Lower bounds from smaller clusters, for charges (−1, −1, +3, +1, −2) of masses (5, 5, 1.5, 1.5, 1)

Five point charges move in continuous three-dimensional space, with H = Σ pᵢ²/2mᵢ + Σᵢ<ⱼ qᵢqⱼ/rᵢⱼ and ħ = 1. Particles 1 to 5 have charges −1, −1, +3, +1, −2 and masses 5, 5, 1.5, 1.5, 1. E is the bottom of the spectrum, at zero total momentum, with identical particles symmetric in space. Labels such as 13 name groups of particles. Bound E by splitting H.

Bounds are rounded outwards (lower ones down, upper ones up), with each ν in the sums over pairs rounded down. Gaps, and percentages of them, come from the printed numbers.

If H is split into pieces, E is at least the sum of their ground energies. An attraction −g/r with kinetic energy νk²/2, where the momentum k is conjugate to the separation, has the ground energy −g²/(2ν). An isolated pair has ν = 1/mᵢ + 1/mⱼ:
attracting pairs | g | ν | energy alone
13, 23 | 3 | 13/15 | −5.192
14, 24 | 1 | 13/15 | −15/26
35 | 6 | 5/3 | −10.8
45 | 2 | 5/3 | −1.2

Drop the repulsions (12, 15, 25, 34) and divide each particle's kinetic energy equally among its attractions. Rounded down, the pairs get ν₁₃ = ν₁₄ = ν₂₃ = ν₂₄ = 0.3222; ν₃₅ = ν₄₅ = 13/18, so E ≥ −½[2 × 9/0.3222 + 2 × 1/0.3222 + 36/(13/18) + 4/(13/18)] ≥ −58.729. Better, particle 1 gives 0.96 to 13 and 0.04 to 14; 2 gives 0.96 to 23 and 0.04 to 24; 3 gives 0.48 to 13, 0.48 to 23 and 0.04 to 35; 4 gives 0.25 to 14, 0.24 to 24 and 0.51 to 45; 5 gives all to 35. Then ν₁₃ = ν₂₃ = 0.512; ν₁₄ = 0.1746; ν₂₄ = 0.168; ν₃₅ = 1.026; ν₄₅ = 0.34, and E ≥ −½[2 × 9/0.512 + 1/0.1746 + 1/0.168 + 36/1.026 + 4/0.34] ≥ −46.845.

At zero total momentum p₁ can be eliminated, and any combination Σcₙpₙ with cⱼ − cᵢ = 1 (and c₁ = 0) is conjugate to the separation of i and j. A semidefinite program picks
k₁₃ = 0.54p₂ + p₃ + 0.42p₄ + 0.65p₅, ν₁₃ = 0.618
k₁₄ = 0.25p₂ + 0.19p₃ + p₄ + 0.26p₅, ν₁₄ = 0.305
k₂₃ = −0.54p₂ + 0.46p₃ − 0.12p₄ + 0.11p₅, ν₂₃ = 0.618
k₂₄ = −0.25p₂ − 0.05p₃ + 0.75p₄ + 0.01p₅, ν₂₄ = 0.305
k₃₅ = −0.26p₃ + 0.11p₄ + 0.74p₅, ν₃₅ = 1.437
k₄₅ = 0.08p₃ − 0.6p₄ + 0.4p₅, ν₄₅ = 0.679
To three decimals, Σνk² is 0.399p₂² + 0.862p₃² + 0.856p₄² + 1.185p₅² + 0.397p₂·p₃ + 0.399p₂·p₄ + 0.399p₂·p₅ + 0.397p₃·p₄ + 0.386p₃·p₅ + 0.392p₄·p₅, and twice the kinetic energy is 0.4p₂² + 0.867p₃² + 0.867p₄² + 1.2p₅² + 0.4p₂·p₃ + 0.4p₂·p₄ + 0.4p₂·p₅ + 0.4p₃·p₄ + 0.4p₃·p₅ + 0.4p₄·p₅. Unrounded, the latter minus the former is positive semidefinite. So E ≥ −½[2 × 9/0.618 + 2 × 1/0.305 + 36/1.437 + 4/0.679] ≥ −33.314.

A triple can also keep part of a repulsion. Each takes a positive part of the kinetic form, which fixes its three ν (rounded here, with their shares of the isolated values; the rest of each is spent in triples that lack that pair). Its energy is at least inf (hφ)/φ for its Hamiltonian h and any φ > 0 (Barta). Here log φ is a polynomial of 255 terms in compactified distances, and Bernstein expansions verify the infimum. With optimized shares:
134 (and likewise 234): potential −0.39/r₁₃ − 0.74/r₁₄ + 0.54/r₃₄, with ν₁₃ = 0.1137 (13%), ν₁₄ = 0.3268 (38%), ν₃₄ = 0.1121 (8.4%). Its pair 14 alone would have −0.8378, and the triple is above −0.8439.
123: potential −0.87/r₁₃ − 0.87/r₂₃ + 0.9/r₁₂, with ν₁₃ = 0.2477 (29%), ν₂₃ = 0.2477 (29%), ν₁₂ = 0.0204 (5.1%). Its pair 13 alone would have −1.528, and the triple is above −1.6873.
135 (and likewise 235): potential −1.74/r₁₃ − 2.31/r₃₅ + 2/r₁₅, with ν₁₃ = 0.4089 (47%), ν₃₅ = 0.6138 (37%), ν₁₅ = 0.2184 (18%). Its pair 35 alone would have −4.347, and the triple is above −4.3867.
124: potential −0.26/r₁₄ − 0.26/r₂₄ + 0.1/r₁₂, with ν₁₄ = 0.2143 (25%), ν₂₄ = 0.2143 (25%), ν₁₂ = 0.0005 (0.13%). Its pair 14 alone would have −0.1577, and the triple is above −0.3325.
345: potential −1.38/r₃₅ − 2/r₄₅ + 1.92/r₃₄, with ν₃₅ = 0.4283 (26%), ν₄₅ = 0.8581 (51%), ν₃₄ = 0.1272 (9.5%). Its pair 45 alone would have −2.331, and the triple is above −2.3743.
No attraction goes to 145 or 245. So E ≥ −2 × 0.8439 − 1.6873 − 2 × 4.3867 − 0.3325 − 2.3743 ≥ −14.856.

From above, 300 correlated Gaussians give E ≤ −13.330, in ball arithmetic. Relative to that energy:
pieces | E ≥ | gap | seconds
pairs, equal shares | −58.729 | 341% | –
pairs, tuned shares | −46.845 | 251% | –
pairs, mixed momenta | −33.314 | 150% | 0.04
triples | −14.856 | 11% | 160
Thus −14.856 ≤ E ≤ −13.330, from the row for triples. Triples close 92% of the gap that pairs leave.

The rest is uncertified. The triples' own trial energies add up to −14.741, so up to about 7.5% of their gap comes from bounding them, and the rest from the splitting. With the repulsions dropped, the best triples would give about −32.2. In the Gaussian state the repulsion is 1.65 (12), 6.60 (15, 25) and 2.74 (34), or 55% of the pairs' gap of 19.984. Each triple's mean in that state exceeds its bound. The last column is the loss, relative to |E|, of the best splitting without that triple and its copies.
triple | mean | excess, over all copies | loss without it
134 (×2) | −0.7228 | 0.2422 | 6.9%
123 | −1.4811 | 0.2062 | 11%
135 (×2) | −4.0245 | 0.7244 | 56%
124 | −0.2240 | 0.1085 | under 0.5%
345 | −2.1311 | 0.2432 | 15%

The relaxations' optimal ⟨1/r⟩, beside the Gaussian state's:
pairs | coupling | pairs' optimum | triples' optimum | Gaussians
12 | +1 | dropped | 1.4 | 1.65
13, 23 | −3 | 4.85 | 2.7 | 2.54
14, 24 | −1 | 3.28 | 1.5 | 1.03
15, 25 | +2 | dropped | 1.3 | 1.65
34 | +3 | dropped | 0.91 | 0.914
35 | −6 | 4.18 | 2.9 | 3.08
45 | −2 | 2.95 | 1.2 | 0.950